Certifying the spin gap of a C₁₄H₁₄ hydrocarbon with one hexagon in the Hubbard model

The molecule is C₁₄H₁₄, with the SMILES C=CC(C=C)=CC=C1C=CC(=C)C=C1. Its 14 carbons, numbered in that order, have one π orbital each, and the 14 bonds are 1–2–3–4–5, 6–7–…–12, 13–14, 3–6, 8–14 and 11–13. The Hamiltonian is H = −t Σ hᵢⱼ + U Σ nᵢ↑nᵢ↓, where hᵢⱼ = Σσ (c†ᵢσ cⱼσ + h.c.) hops along a bond. Here t = 1 and U = 3, so energies are in units of t.

For 14 π electrons in this finite lattice model, E(M) is the lowest energy with Sᶻ = M, that is, with total spin at least M. Is the ground state a singlet, and by what margin?

Bounds are rounded outwards (lower ones down, upper ones up). Gaps and ratios come from the rounded numbers.

The Hückel levels are ±2.221, ±1.987, ±1.533, ±1 (twice), ±0.859 and ±0.172, so 14 free electrons close a shell below a gap of 0.344. Atom by atom, the frontier orbitals are (0.35, 0.06, −0.34, 0.06, 0.35, −0.18, 0.31, 0.23, −0.13, −0.26, 0.09, 0.53, −0.26, −0.13) at −0.172 and (0.35, −0.06, −0.34, −0.06, 0.35, 0.18, 0.31, −0.23, −0.13, 0.26, 0.09, −0.53, 0.26, −0.13) at 0.172. Atoms 1, 3, 5, 7, 9, 11 and 14 form one sublattice, against seven in the other, so Lieb's theorem gives S = 0, but not the size of the gap.

Free electrons have −17.54 at M = 0 and −17.20 at M = 1. With the interaction, matrix-product states of bond dimension 200 give E(0) ≤ −9.621 and E(1) ≤ −9.473.

The trial states suggest Δ = E(1) − E(0) ≈ 0.148, but a positive lower bound on Δ needs a lower bound on E(1) above −9.621. We minimize ⟨H⟩ over moments for which ⟨A†B⟩ is a positive semidefinite matrix, and verify the dual solution in interval arithmetic. The sector enters as ⟨A†Z⟩ = 0 for Z = Σnᵢ − 14 and, for M = 1, the total Sᶻ − 1. Moments are averaged over particle–hole conjugation and the four permutations of the atoms that preserve H. Rung 0 draws A and B from 1, cᵢσ, nᵢ, nᵢ↑nᵢ↓, cᵢ↑cᵢ↓ and the spins Sᵢ, and each later rung adds a family, all together with adjoints, spin-rotated images and i ↔ j.

rung | added | moments | seconds | E(0) ≥ | E(1) ≥ | Δ ≥ | Δ ≤
0 | – | 241 and 424 | 0.2 | −17.545 | −17.201 | −7.580 | 8.072
1 | nᵢ↓cᵢ↑ on the 14 atoms | 312 and 573 | 0.3 | −10.670 | −10.355 | −0.734 | 1.197
2 | Sᶻᵢcⱼ↑ + S⁻ᵢcⱼ↓ on the 14 bonds | 553 and 1087 | 1.3 | −10.124 | −9.871 | −0.250 | 0.651
3 | Sᶻᵢcₖ↑ + S⁻ᵢcₖ↓ on the 17 pairs i, k two bonds apart | 1018 and 2055 | 6.6 | −9.926 | −9.746 | −0.125 | 0.453
4 | c†ᵢσ cⱼσ′ and cᵢσ cⱼσ′ on the 14 bonds | 1307 and 2707 | 16 | −9.915 | −9.736 | −0.115 | 0.442
5 | nᵢcⱼ↑ on the 14 bonds | 1802 and 3750 | 33 | −9.900 | −9.708 | −0.087 | 0.427

No rung proves Δ > 0: the last leaves 0.235 between the bounds on E(1), which is 1.6 times the expected gap. The differences of each rung's two lower bounds, 0.315, 0.253, 0.180, 0.179 and 0.192 from rung 1 on, are only estimates. At rung 3, a rotation-invariant mixture with only ⟨S²⟩ ≥ 2 has 1018 moments and gives E(1) ≥ −9.924, a loss of 0.178.

Some uncertified moments at rung 5, beside the symmetry-averaged trial states', are:

moment | M = 0, optimum | M = 0, trial | M = 1, optimum | M = 1, trial
⟨Sᶻ₁⟩ | 0.000 | 0.000 | 0.159 | 0.183
⟨Sᶻ₂⟩ | 0.000 | 0.000 | −0.049 | −0.074
⟨Sᶻ₃⟩ | 0.000 | 0.000 | 0.139 | 0.179
⟨Sᶻ₆⟩ | 0.000 | 0.000 | 0.001 | −0.036
⟨Sᶻ₇⟩ | 0.000 | 0.000 | 0.108 | 0.126
⟨Sᶻ₈⟩ | 0.000 | 0.000 | 0.045 | 0.051
⟨Sᶻ₉⟩ | 0.000 | 0.000 | 0.010 | −0.015
⟨Sᶻ₁₀⟩ | 0.000 | 0.000 | 0.079 | 0.091
⟨h₁₂⟩ | 1.389 | 1.439 | 1.351 | 1.368
⟨h₂₃⟩ | 0.866 | 0.800 | 0.897 | 0.881
⟨h₃₆⟩ | 1.055 | 1.107 | 0.925 | 0.869
⟨h₆₇⟩ | 1.152 | 1.085 | 1.248 | 1.322
⟨h₇₈⟩ | 0.991 | 1.017 | 0.839 | 0.726
⟨h₈₉⟩ | 0.941 | 0.927 | 1.020 | 1.068
⟨h₉,₁₀⟩ | 1.311 | 1.320 | 1.212 | 1.205
⟨h₁₀,₁₁⟩ | 0.910 | 0.886 | 0.992 | 1.009

For other values of U the first rungs give these lower bounds on Δ.

U | E(0) ≤ | E(1) ≤ | difference | rung 1 | rung 2 | rung 3
1 | −14.336 | −14.102 | 0.234 | 0.053 | 0.147 | 0.174
2 | −11.706 | −11.530 | 0.176 | −0.367 | −0.066 | 0.004
4 | −8.017 | −7.883 | 0.134 | −0.977 | −0.384 | −0.199
8 | −4.571 | −4.477 | 0.094 | −1.105 | −0.481 | −0.196
16 | −2.380 | −2.329 | 0.051 | −0.741 | −0.318 | −0.093